A particle in a wavy disc with the harmonic 4

A hard wall follows (0.8ρ cos t, ρ sin t), with ρ = 1 + 0.1 cos 4t. Bound the lowest eigenvalue λ of the continuum −∇² inside.

Bounds, including those on the sums u and v, are rounded outwards (lower ones down, upper ones up). Percentages come from the printed bounds.

The area is 0.804π, so Faber–Krahn gives λ ≥ 7.193. In polar coordinates, these two sums solve −∇²ψ = k²ψ exactly, for k = 2.71 and 2.83:

u = J₀(2.71r) − 0.2 J₂(2.71r) cos 2θ + 1.8 J₄(2.71r) cos 4θ − 1.1 J₆(2.71r) cos 6θ
v = J₀(2.83r) − 0.16 J₂(2.83r) cos 2θ + 1.5 J₄(2.83r) cos 4θ + 0.63 J₆(2.83r) cos 6θ

Along the part of the wall that symmetry doesn't repeat, with each term rounded to three decimals and left out if that gives zero:

t | r, θ | u on the wall | v on the wall
0° | 0.880, 0.0° | 0.010 − 0.086 + 0.113 − 0.004 = 0.033 | −0.044 − 0.071 + 0.109 + 0.003 = −0.003
7.5° | 0.873, 9.3° | 0.020 − 0.081 + 0.088 − 0.002 = 0.025 | −0.034 − 0.067 + 0.085 + 0.001 = −0.015
15° | 0.856, 18.5° | 0.045 − 0.067 + 0.028 + 0.001 = 0.007 | −0.009 − 0.055 + 0.027 − 0.001 = −0.038
22.5° | 0.832, 27.4° | 0.080 − 0.047 − 0.031 + 0.003 = 0.005 | 0.026 − 0.039 − 0.030 − 0.002 = −0.045
30° | 0.812, 35.8° | 0.111 − 0.025 − 0.069 + 0.002 = 0.019 | 0.057 − 0.021 − 0.067 − 0.001 = −0.032
37.5° | 0.803, 43.8° | 0.123 − 0.003 − 0.082 = 0.038 | 0.070 − 0.003 − 0.080 = −0.013
45° | 0.815, 51.3° | 0.106 + 0.017 − 0.079 − 0.001 = 0.043 | 0.052 + 0.015 − 0.076 + 0.001 = −0.008
52.5° | 0.850, 58.5° | 0.053 + 0.038 − 0.059 − 0.003 = 0.029 | −0.001 + 0.031 − 0.057 + 0.002 = −0.025
60° | 0.906, 65.2° | −0.026 + 0.057 − 0.020 − 0.004 = 0.007 | −0.080 + 0.047 − 0.019 + 0.003 = −0.049
67.5° | 0.973, 71.7° | −0.114 + 0.074 + 0.045 − 0.002 = 0.003 | −0.166 + 0.061 + 0.044 + 0.002 = −0.059
75° | 1.037, 77.9° | −0.190 + 0.087 + 0.129 + 0.003 = 0.029 | −0.237 + 0.071 + 0.123 − 0.002 = −0.045
82.5° | 1.083, 84.0° | −0.237 + 0.095 + 0.203 + 0.009 = 0.070 | −0.281 + 0.076 + 0.193 − 0.007 = −0.019
90° | 1.100, 90.0° | −0.254 + 0.097 + 0.233 + 0.012 = 0.088 | −0.296 + 0.078 + 0.221 − 0.009 = −0.006

A fine grid with a bound on the second derivative proves u ≥ 0.0013 and v ≤ −0.0028 on the whole wall. As v(0) = 1, a nodal domain of v lies inside, so λ ≤ 2.83² = 8.0089. If u were negative somewhere inside, that nodal domain would have the level 2.71², and so by Faber–Krahn an area of at least 0.7874π. For r ≤ 0.15, |Jₘ(x)| ≤ (x/2)ᵐ/m! gives u ≥ J₀(0.4065) − 0.005 > 0. The remaining area 0.7815π is too small. So u is positive, and by Barta λ ≥ 2.71² = 7.3441. Linear programs for the coefficients, which must leave a margin for the gaps in the grid, give:

highest order | lower | upper | gap/upper | time
0 | 4.77 | 8.97 | 47% | 0.2 s
2 | 6.10 | 8.96 | 32% | 0.3 s
4 | 7.37 | 7.93 | 7.1% | 0.3 s
8 | 7.55 | 7.74 | 2.5% | 0.5 s
14 | 7.612 | 7.677 | 0.85% | 0.7 s
22 | 7.637 | 7.652 | 0.20% | 1.0 s
34 | 7.6396 | 7.6490 | 0.12% | 1.3 s

The best lower bound, 7.6396, beats Faber–Krahn by 6.2%.